The Neumann gap of a polyomino of 23 squares

· A B · · · ·
· C D E · · ·
· · F G H I J
· K L M N O ·
P Q R S T U ·
· V W · · · ·

With ∂ψ/∂n = 0 on the boundary of these 23 unit squares, the continuum −∇² has λ₁ = 0. Bound λ₂. Does the Payne–Weinberger bound for convex regions survive?

Bounds are rounded outwards (lower ones down, upper ones up). Widths come from the printed bounds.

Let m be the mean of ψ on a square. Over adjacent pairs, Σ(m − m′)² ≤ ∫|∇ψ|², and the variance within the squares is at most ∫|∇ψ|²/π². Adding the variances between and within them gives 1/λ₂ ≤ 1/a + 1/π², where a is the gap of the squares' graph Laplacian.

Dropping AC, EG, GM, HN, IO, QR, RS, ST, TU and VW leaves a tree. Join every pair of squares by its path. By Cauchy–Schwarz, 23/a is at most the largest total length of the paths through one link.

link | smaller side | sizes | each side's summed distances to it | total length
FL | ABCDEFGHIJ | 10, 13 | 20, 27 | 10×13 + 13×20 + 10×27 = 660
LM | MNOSTU | 6, 17 | 9, 42 | 6×17 + 17×9 + 6×42 = 507
DF | ABCDE | 5, 18 | 5, 50 | 5×18 + 18×5 + 5×50 = 430
MN | NOTU | 4, 19 | 4, 60 | 4×19 + 19×4 + 4×60 = 392
FG | GHIJ | 4, 19 | 6, 50 | 4×19 + 19×6 + 4×50 = 390
KL | KPQV | 4, 19 | 5, 48 | 4×19 + 19×5 + 4×48 = 363
GH | HIJ | 3, 20 | 3, 69 | 3×20 + 20×3 + 3×69 = 327
KQ | PQV | 3, 20 | 2, 67 | 3×20 + 20×2 + 3×67 = 301
HI | IJ | 2, 21 | 1, 89 | 2×21 + 21×1 + 2×89 = 241
NO | OU | 2, 21 | 1, 80 | 2×21 + 21×1 + 2×80 = 223
BD | AB | 2, 21 | 1, 70 | 2×21 + 21×1 + 2×70 = 203
LR | RW | 2, 21 | 1, 54 | 2×21 + 21×1 + 2×54 = 171
IJ | J | 1, 22 | 0, 110 | 22 + 110 = 132
OU | U | 1, 22 | 0, 101 | 22 + 101 = 123
AB | A | 1, 22 | 0, 91 | 22 + 91 = 113
PQ | P | 1, 22 | 0, 88 | 22 + 88 = 110
QV | V | 1, 22 | 0, 88 | 22 + 88 = 110
NT | T | 1, 22 | 0, 82 | 22 + 82 = 104
RW | W | 1, 22 | 0, 75 | 22 + 75 = 97
CD | C | 1, 22 | 0, 72 | 22 + 72 = 94
DE | E | 1, 22 | 0, 72 | 22 + 72 = 94
MS | S | 1, 22 | 0, 67 | 22 + 67 = 89

So a ≥ 23/660 and λ₂ ≥ 0.0347. The full Laplacian has the diagonal (2, 2, 2, 4, 2, 3, 4, 3, 3, 1, 2, 4, 4, 4, 3, 1, 4, 4, 3, 3, 2, 2, 2). With 0.185 taken off it, the pivots are 1.82, 1.26, 1.02, 1.01, 0.825, 0.638, −4.99, 3.02, 2.48, 0.412, 1.82, 3.88, 3.96, 3.18, 1.51, 0.815, 1.96, 2.88, 2.18, 1.87, 0.276, 1.16, 0.00065. Only G's is negative, so a > 0.185 and λ₂ ≥ 0.181. From above, try a bilinear ψ with these corner values:

  ·  24  23  22   ·   ·   ·   ·
  ·  22  21  17  11   ·   ·   ·
  ·  22  15   9   6  −1  −2  −3
  ·  −9  −2   1   0  −2  −3  −3
−15 −12  −9  −6  −4  −4  −4   ·
−14 −14 −13 −10  −6  −4  −4   ·
  · −15 −14 −14   ·   ·   ·   ·

Summed from A to W, ∫|∇ψ|² = (30 + 120 + 186 + 448 + 384 + 1032 + 322 + 220 + 12 + 4 + 316 + 348 + 192 + 64 + 16 + 24 + 82 + 150 + 112 + 16 + 0 + 12 + 60)/6 = 2075/3, ∫ψ² = (18240 + 15558 + 14484 + 8872 + 4350 + 1686 + 736 + 124 + 150 + 274 + 2458 + 750 + 276 + 256 + 388 + 6816 + 5224 + 3324 + 1576 + 736 + 576 + 7062 + 5880)/36 = 24949/9 and ∫ψ = −7/4. Without its mean, ψ gives λ₂ ≤ 0.250. On triangles of diameter h, Crouzeix–Raviart elements with Liu's correction, and conforming linear ones, give these lower and upper bounds:

h | edges | lower | upper | width/upper | time
1 | 152 | 0.198 | 0.252 | 21% | 8 ms
1/2 | 580 | 0.213 | 0.234 | 9.0% | 20 ms
1/4 | 2264 | 0.2187 | 0.2266 | 3.5% | 40 ms
1/8 | 8944 | 0.2210 | 0.2241 | 1.4% | 0.3 s (also bounding λ₃ to λ₆)

The farthest corners are 7 apart across and 3 in height. For a convex region, Payne and Weinberger would give λ₂ ≥ π²/58 = 0.170. Here it happens to hold, since λ₂ ≥ 0.2210.